The fourth [3,1]S° level of four electrons on a many-valley donor of charge 6, by projecting the repulsion

In an isotropic effective-mass model, four electrons with spin and valley labels are bound to a fixed charge Z = 6. In the continuum and in effective hartree, H = Σᵢ(pᵢ²/2 − 6/rᵢ) + Σᵢ<ⱼ 1/rᵢⱼ. The sector [3,1]S° has an orbital function of Young symmetry [3,1] (three electrons can share an orbital, but not four), L = 0 and odd parity, with multiplets at E₁ ≤ E₂ ≤ …. Enclose E₄.

Bounds and ranges are rounded outwards (lower ends down, upper ends up), with levels without repulsion and the blocks' levels rounded down. The shares kept and each step's gap come from the printed numbers.

Without repulsion the orbitals lie at −18/n², and [3,1]S° begins with 1s2p²3p at −29; 1s2p²4p at −28.125; 1s2p²5p at −27.72; 1s2p²6p at −27.5; 1s2p²7p at −27.368. So E₄ ≥ −27.5. As Z → ∞ the fourth level becomes 1s2p²6p. The hydrogenic Slater integrals of 1s2p²6p, in units of Z, are F⁰ = 59/243, G¹ = 112/2187 for 1s2p; F⁰ = 0.02748, G¹ = 0.001599 for 1s6p; F⁰ = 93/512, F² = 45/512 for 2p²; F⁰ = 0.02576, F² = 0.002683, G⁰ = 7.900×10⁻⁴, G² = 0.001062 for 2p6p.

For a projector P on pair functions, Cauchy–Schwarz gives 1/r₁₂ ≥ P(P r₁₂ P)⁻¹P (Bazley). With a single function this replaces ⟨1/r₁₂⟩ by 1/⟨r₁₂⟩. At Z = 6 the six pairs of 1s2p²6p [3,1]S° are:
pair | number | ⟨1/r₁₂⟩ | ⟨r₁₂⟩ | share kept
1s2p [1,1]P° | 1/2 | F⁰ − G¹/3 = 1.354 | 0.8969 | 82%
1s2p [2]P° | 3/2 | F⁰ + G¹/3 = 1.559 | 0.8514 | 75%
1s6p [2]P° | 1 | F⁰ + G¹/3 = 0.1681 | 8.837 | 67%
2p² [1,1]Pᵉ | 1 | F⁰ − F²/5 = 0.9844 | 1.203 | 84%
2p6p [1,1]Pᵉ | 1/2 | F⁰ − F²/5 + G⁰ − G²/5 = 0.1548 | 8.884 | 73%
2p6p [2]Pᵉ | 3/2 | F⁰ − F²/5 − G⁰ + G²/5 = 0.1479 | 8.886 | 76%
Summed over pairs, that keeps 3.49 of a repulsion of 4.47.

Let P cover all pairs from 1s, 2p–6p, so that an electron outside this set feels no repulsion. Lower all omitted orbitals of each l to the first of them, written for instance ≥3d (Fox). This comparison Hamiltonian splits into blocks. The inner block, with all four in the set, has 50 states, starting at −24.434, −24.108, −23.964 and −23.582. The others have infinitely degenerate levels. Here are the lowest few, one for each symmetry of the core, which is named by its largest component:
1s2p [1,1]P° + ≥3d, ≥3d: −21.336 − 18/9 − 18/9 ≥ −25.336
1s2p [2]P° + ≥3d, ≥3d: −21.261 − 18/9 − 18/9 ≥ −25.261
1s2p² [2,1]Pᵉ + ≥7p: −23.763 − 18/49 ≥ −24.131
1s + ≥3d, ≥3d, ≥4f: −18.000 − 18/9 − 18/9 − 18/16 ≥ −23.125
The first undercuts −23.582, so E₄ ≥ −25.336.

Next we add hydrogenic shells or compact orbitals r^(l+j) exp(−4.8r), j = 0, 1, …, whose one-electron levels are also replaced by lower bounds. Compact (1,1) means one s and one p in all. At each step E₄ lies above the lesser of the two block columns, and below full CI in the same orbitals, all verified in interval arithmetic. Gaps are relative to 3.894, the best CI energy's rise above −27.5, and times leave out the integrals and the other moves.
step | added | states | inner block's fourth level | lowest other block | CI | gap | seconds | other moves tried, and their gaps
1 | 1s, 2p–6p | 50 | −23.582 | [1,1]P° + ≥3d, ≥3d at −25.336 | −22.743 | 67% | 0.07 | –
2 | 7p–8p, 3d | 504 | −23.888 | [2,1]Pᵉ + ≥9p at −23.970 | −23.542 | 11% | 0.2 | –
3 | compact (1,1) | 984 | −23.767 | [2,1]Pᵉ + ≥9p at −23.849 | −23.583 | 6.8% | 0.3 | 9p–10p: 8.9%
4 | compact (2,2,1) | 2655 | −23.664 | [2,1]Pᵉ + ≥9p at −23.748 | −23.600 | 3.8% | 0.5 | 9p–10p: 4.9%
5 | 9p–10p | 4752 | −23.665 | [2,1]Pᵉ + ≥11p at −23.674 | −23.602 | 1.8% | 0.7 | –
6 | compact (3,3,2,1) | 10956 | −23.643 | [2,1]Pᵉ + ≥11p at −23.652 | −23.605 | 1.2% | 2.0 | 11p: 1.6%
7 | compact (5,4,3,2) | 23666 | −23.633 | [2,1]Pᵉ + ≥11p at −23.643 | −23.606 | 0.95% | 3.7 | 11p: 0.98%
8 | compact (7,6,5,4,3) | 101988 | −23.624 | [2,1]Pᵉ + ≥11p at −23.634 | −23.606 | 0.72% | 40 | 11p: 0.72%
Step 2 moves the limiting block's ≥3d to ≥4d for two electrons, worth 18(1/9 − 1/16 + 1/9 − 1/16) = 1.75, and the bound, now set by [2,1]Pᵉ + ≥9p, gains 1.366. Step 5 moves the limiting block's ≥9p to ≥11p, worth 18(1/81 − 1/121) = 0.0735, and the bound, now set by [2,1]Pᵉ + ≥11p, gains 0.074. The block [2,1]Pᵉ + ≥11p still limits the last step. Further shells weren't added, within the limits set on the ladder. Thus −23.634 ≤ E₄ ≤ −23.606, from step 8.

These diagnostics are uncertified, and use unrounded values. The last CI state's repulsion of 3.32 comes mainly from the pair symmetries below. The fourth column is the share that the projection misses in each step's own CI state. The last is how far the fourth inner level, whichever state that then is, falls if this symmetry's repulsion is dropped.
symmetry | pairs | repulsion | missed at steps 1–8 | fall
[2]P° | 2.50 | 1.84 | 13%, 11%, 4.7%, 2.1%, 2.1%, 1.5%, 1.1%, 0.72% | 2.06
[1,1]Pᵉ | 1.50 | 0.783 | 6.2%, 4.6%, 4.1%, 1.3%, 1.3%, 0.43%, 0.35%, 0.15% | 0.828
[1,1]P° | 0.50 | 0.570 | 7.6%, 8.4%, 2.6%, 0.79%, 0.79%, 0.44%, 0.27%, 0.13% | 0.698
[2]Pᵉ | 1.50 | 0.125 | 4.9%, 1.0%, 0.91%, 0.61%, 0.51%, 0.42%, 0.36%, 0.24% | 0.148
In all 0.015 is missed, 86% of it in [2]P° pairs, against a last gap of 0.028 that includes a drop of 0.010 to the block [2,1]Pᵉ + ≥11p. Traces aside, the CI state (in brackets, the inner block's) has 1.000 (1.000) s, 2.997 (2.998) p and 0.003 (0.003) d electrons, and in unscreened orbitals it includes 38% (38%) 1s2p²8p, 32% (33%) 1s2p²7p, 7.0% (6.8%) 1s2p²6p and 6.0% (5.7%) 1s2p3p8p.

Only a core of unnatural parity couples with a free electron to S°. The [3,1]S° continuum starts at the lowest [2,1]Pᵉ level of three electrons, which a separate calculation puts in [−23.470, −23.469]. So E₄ is bound by 0.136 to 0.165. Step 8's other eigenvalues put E₁ in [−24.120, −24.102], E₂ in [−23.818, −23.799] and E₃ in [−23.690, −23.672]. With the inner block's next level in place of its fourth, the best step gives only E₅ ≥ −23.634, which proves no gap above E₄.

Beyond first order, Δ = E₄ + (55/72)Z² − 0.74460Z lies in [−0.602, −0.573]. Projection and CI at other charges give:
Z = 4 (1s, 2p–12p, 3d–4d, 4f + 14 compact): E₄ in [−9.857, −9.816], Δ in [−0.614, −0.572]
Z = 10 (1s, 2p–8p, 3d + 25 compact): E₄ in [−69.560, −69.518], Δ in [−0.618, −0.575]